Density-matrix bounds for cyclic CH₄SSi as the C–S bond stretches, (6e, 6o)

The model geometry is Cs, with these bond lengths in Å: C–S 1.87; Si–C 1.85; Si–S 2.10; C–H1, C–H2 1.09; Si–H3, Si–H4 1.48. Angles: H1–C–Si 120°, H3–Si–C 119°. Dihedrals: S–C–Si–H3 107°, H1–C–Si–S 105°. From there C–S is set to r = 1.7, 1.87, 2.1, 2.2, 2.4, 2.7 and 2.9 Å, with the other exactly given coordinates fixed. At each point H is the Coulomb Hamiltonian of 6 electrons in the 6 natural orbitals of a ¹A′ CASSCF/def2-SVP solution, with 17 inner orbitals (13 a′, 4 a″) kept full. This finite model is defined by its integrals in double precision, and its lower bounds say nothing about the continuum.

Orbitals at 1.87 Å (Cs labels; main atomic weights):
1 (a′): σ(Si–H); H3/H4 1s 50%, Si 3s 28%
2 (a″): σ(Si–H); H3/H4 1s 60%, Si 3p 37%
3 (a′): σ(C–S); S 3p 54%, C 2p 39%
4 (a′): σ*(C–S); S 3p 42%, C 2p 38%
5 (a′): σ*(Si–H); H3/H4 1s 46%, Si 3s 35%
6 (a″): σ*(Si–H); Si 3p 49%, H3/H4 1s 37%, non-valence 11%

E(r) is H's lowest singlet eigenvalue, in millihartree (mEh) from −726.399 hartree. The correlation energy will mean its depth below the restricted Hartree–Fock solution of H that is reached from Φ, the closed-shell determinant of these orbitals with most weight in that state. How do the lower bounds hold up along this path, and do MP2 or coupled cluster fall below them?

Energy bounds are rounded outwards (lower ones down, upper ones up), and MP2, CCSD and CCSD(T) energies towards E. The bounds' gaps, and the percentages that follow, come from the printed numbers, and are rounded up where marked ≤.

⟨H⟩ is linear in the one- and two-electron density matrices (the moments), so its minimum under conditions that every state obeys is a lower bound, here certified in interval arithmetic. The minimizing moments are called the optimum. With annihilators a, occupations n = a†a and their total N, ⟨B†B⟩ ≥ 0 for any linear combination B of monomials aa (D), a†a† (Q) or a†a (G). For aaa (T1) or a†aa (T2), the three-electron terms cancel in ⟨B†B + BB†⟩ ≥ 0. The moments are spin-invariant, and obey the sum rules ⟨X(N − 6)⟩ = ⟨XS_z⟩ = 0 for X = 1 or a†a.

Full CI gives the trial state Ψ (¹A′), which is numerically exact, so the gaps below are the lower bounds' own slack.
r | natural occupations | weight of Φ | correlation energy | E ≤
1.7 Å | 1.98 1.98 1.98 0.02 0.02 0.01 | 0.97 | 41.2 | −27.434
1.87 Å | 1.98 1.98 1.97 0.03 0.02 0.01 | 0.96 | 45.2 | −44.842
2.1 Å | 1.98 1.98 1.93 0.07 0.02 0.01 | 0.95 | 52.7 | −40.326
2.2 Å | 1.98 1.98 1.91 0.09 0.02 0.01 | 0.94 | 57.0 | −34.470
2.4 Å | 1.98 1.98 1.84 0.16 0.02 0.01 | 0.90 | 67.7 | −21.307
2.7 Å | 1.98 1.98 1.67 0.33 0.02 0.01 | 0.82 | 90.5 | −3.790
2.9 Å | 1.98 1.98 1.51 0.49 0.02 0.01 | 0.74 | 111 | 5.413

Lower bounds, with each gap as a share of the correlation energy:
r | DQ | DQG | DQG+T1 | DQG+T1+T2
1.7 Å | −48.9 (52%) | −27.650 (0.52%) | −27.455 (0.051%) | −27.435 (≤ 0.0025%)
1.87 Å | −66.1 (47%) | −45.064 (0.49%) | −44.863 (0.046%) | −44.843 (≤ 0.0023%)
2.1 Å | −59.70 (37%) | −40.567 (0.46%) | −40.351 (0.047%) | −40.328 (≤ 0.0038%)
2.2 Å | −53.42 (33%) | −34.724 (0.45%) | −34.497 (0.047%) | −34.472 (≤ 0.0036%)
2.4 Å | −40.29 (28%) | −21.599 (0.43%) | −21.343 (0.053%) | −21.309 (≤ 0.0030%)
2.7 Å | −24.6 (23%) | −4.165 (0.41%) | −3.844 (0.060%) | −3.793 (0.0033%)
2.9 Å | −17.6 (21%) | 4.960 (0.41%) | 5.347 (0.059%) | 5.409 (0.0036%)
mean seconds | 0.05 | 0.09 | 0.2 | 0.7

Next is the DQG optimum, uncertified. An eigenvalue is the least value of a condition's mean square over B with coefficients of norm 1 (– if above −10⁻⁵).
r | DQG gap | largest difference from Ψ's occupations | T1 eigenvalue | T2 eigenvalue | gap closed by T1
1.7 Å | 0.216 | 0.0004 | −0.00055 | −0.00079 | 90%
1.87 Å | 0.222 | 0.0005 | −0.00058 | −0.00089 | 91%
2.1 Å | 0.241 | 0.0006 | −0.00070 | −0.0011 | 90%
2.2 Å | 0.254 | 0.0006 | −0.00080 | −0.0013 | 89%
2.4 Å | 0.292 | 0.0008 | −0.0011 | −0.0018 | 88%
2.7 Å | 0.375 | 0.0010 | −0.0015 | −0.0028 | 86%
2.9 Å | 0.453 | 0.0011 | −0.0029 | −0.0055 | 85%

At 1.87 Å, Ψ has the leading weights |222000⟩ 0.965, |220200⟩ 0.016, |112011⟩ 0.0077 (digits are occupations of that point's natural orbitals, in order). The DQG optimum violates T1, for example on orbitals 1, 2 [σ(Si–H)], 4 [σ*(C–S)] and 5, 6 [σ*(Si–H)]. Take B₁ = a₅↑a₄↑a₁↓ and B₂ = a₆↑a₅↑a₂↓ (braces are anticommutators).
rounded mean of | Ψ | DQG
{B₁†, B₁} = n₁↓n₄↑n₅↑ + (1−n₁↓)(1−n₄↑)(1−n₅↑) = 1 − n₁↓ − n₄↑ − n₅↑ + n₁↓n₄↑ + n₁↓n₅↑ + n₄↑n₅↑ | 0.00307 | 0.00276
{B₂†, B₂} = n₂↓n₅↑n₆↑ + (1−n₂↓)(1−n₅↑)(1−n₆↑) | 0.00018 | 0.00008
{B₁†, B₂} = −[n₅↑ + (1−n₅↑)]a†₁↓a†₄↑a₆↑a₂↓ = −a†₁↓a†₄↑a₆↑a₂↓ | −0.00061 | −0.00103
In the last column the cross term's size exceeds the Cauchy–Schwarz limit √(0.00276×0.00008) = 0.00047. For B = B₁ + 2B₂, ⟨B†B + BB†⟩ = 0.00276 + 4×0.00008 − 4×0.00103 = −0.00104, against 0.00135 in Ψ. Alone, this 2×2 block gives E ≥ −45.060, closing 1.8% of the gap.

That optimum also violates T2, for example on orbitals 1, 2 [σ(Si–H)] and 3 [σ(C–S)]. Take B₁ = a†₂↓a₃↑a₁↑ and B₂ = a†₁↓a₃↑a₂↑.
rounded mean of | Ψ | DQG
{B₁†, B₁} = n₁↑(1−n₂↓)n₃↑ + (1−n₁↑)n₂↓(1−n₃↑) = n₂↓ − n₁↑n₂↓ + n₁↑n₃↑ − n₂↓n₃↑ | 0.00702 | 0.00806
{B₂†, B₂} = (1−n₁↓)n₂↑n₃↑ + n₁↓(1−n₂↑)(1−n₃↑) | 0.00381 | 0.00338
{B₁†, B₂} = −[n₃↑ + (1−n₃↑)]a†₁↑a†₁↓a₂↓a₂↑ = −a†₁↑a†₁↓a₂↓a₂↑ | −0.00509 | −0.00549
In the last column the cross term's size exceeds the Cauchy–Schwarz limit √(0.00806×0.00338) = 0.00522. For B = 2B₁ + 3B₂, ⟨B†B + BB†⟩ = 4×0.00806 + 9×0.00338 − 12×0.00549 = −0.00322, against 0.00129 in Ψ. Alone, this 2×2 block gains next to nothing.

At 2.9 Å, where the DQG gap is largest in mEh, Ψ has the leading weights |222000⟩ 0.742, |220200⟩ 0.239, |112011⟩ 0.0061. The DQG optimum violates T2, for example on orbitals 1, 2 [σ(Si–H)] and 4 [σ*(C–S)]. Take B₁ = a†₁↓a₄↑a₂↑ and B₂ = a†₂↓a₄↑a₁↑.
rounded mean of | Ψ | DQG
{B₁†, B₁} = (1−n₁↓)n₂↑n₄↑ + n₁↓(1−n₂↑)(1−n₄↑) = n₁↓ − n₁↓n₂↑ − n₁↓n₄↑ + n₂↑n₄↑ | 0.0060 | 0.0115
{B₂†, B₂} = n₁↑(1−n₂↓)n₄↑ + (1−n₁↑)n₂↓(1−n₄↑) | 0.0048 | −0.0001
{B₁†, B₂} = −[n₄↑ + (1−n₄↑)]a†₂↑a†₂↓a₁↓a₁↑ = −a†₂↑a†₂↓a₁↓a₁↑ | −0.0051 | −0.0056
The last column's −0.0001 for B₂ is already impossible, and the cross term makes it worse. For B = B₁ + 2B₂, ⟨B†B + BB†⟩ = 0.0115 − 4×0.0001 − 4×0.0056 = −0.0113, against 0.0048 in Ψ. Alone, this 2×2 block gives E ≥ 4.964, closing 0.9% of the gap.

That optimum also violates T1, for example on orbitals 1 [σ(Si–H)], 3 [mixed] and 4 [σ*(C–S)]. Take B₁ = a₃↓a₃↑a₁↑ and B₂ = a₄↓a₄↑a₁↑.
rounded mean of | Ψ | DQG
{B₁†, B₁} = n₁↑n₃↑n₃↓ + (1−n₁↑)(1−n₃↑)(1−n₃↓) = 1 − n₁↑ − n₃↑ − n₃↓ + n₁↑n₃↑ + n₁↑n₃↓ + n₃↑n₃↓ | 0.7524 | 0.7599
{B₂†, B₂} = n₁↑n₄↑n₄↓ + (1−n₁↑)(1−n₄↑)(1−n₄↓) | 0.2474 | 0.2395
{B₁†, B₂} = [n₁↑ + (1−n₁↑)]a†₃↑a†₃↓a₄↓a₄↑ = a†₃↑a†₃↓a₄↓a₄↑ | −0.4288 | −0.4288
In the last column the cross term's size exceeds the Cauchy–Schwarz limit √(0.7599×0.2395) = 0.4266. For B = 4B₁ + 7B₂, ⟨B†B + BB†⟩ = 16×0.7599 + 49×0.2395 − 56×0.4288 = −0.1189, against 0.1482 in Ψ. Alone, this 2×2 block gives E ≥ 4.962, closing 0.4% of the gap.

MP2, CCSD (iterated from the CISD amplitudes) and CCSD(T) are floating-point values for the same H, on the restricted Hartree–Fock solution that Φ relaxes to.
r | HOMO–LUMO gap (hartree) | MP2 | CCSD | CCSD(T)
1.7 Å | 0.95 | −13.1 | −27.399 | −27.422
1.87 Å | 0.83 | −28.5 | −44.807 | −44.830
2.1 Å | 0.62 | −19.8 | −40.288 | −40.314
2.2 Å | 0.55 | −11.5 | −34.429 | −34.456
2.4 Å | 0.45 | 8.0 | −21.254 | −21.289
2.7 Å | 0.34 | 39.0 | −3.692 | −3.758
2.9 Å | 0.28 | 60.0 | 5.575 | 5.457
All the values shown lie above the upper bounds, and so above E.

One point's lower bound and another's upper bound enclose E(2.9 Å) − E(1.87 Å), which the trial energies put at 50.255.
conditions | at least | at most | width over that
DQG | 4.960 − (−44.842) = 49.802 | 5.413 − (−45.064) = 50.477 | 1.3%
DQG+T1 | 5.347 − (−44.842) = 50.189 | 5.413 − (−44.863) = 50.276 | 0.17%
DQG+T1+T2 | 5.409 − (−44.842) = 50.251 | 5.413 − (−44.843) = 50.256 | 0.0099%
DQG proves that 1.87 Å is the lowest of these points in this orbital space, whereas DQ cannot rule out 1.7 Å, 2.1 Å or 2.2 Å.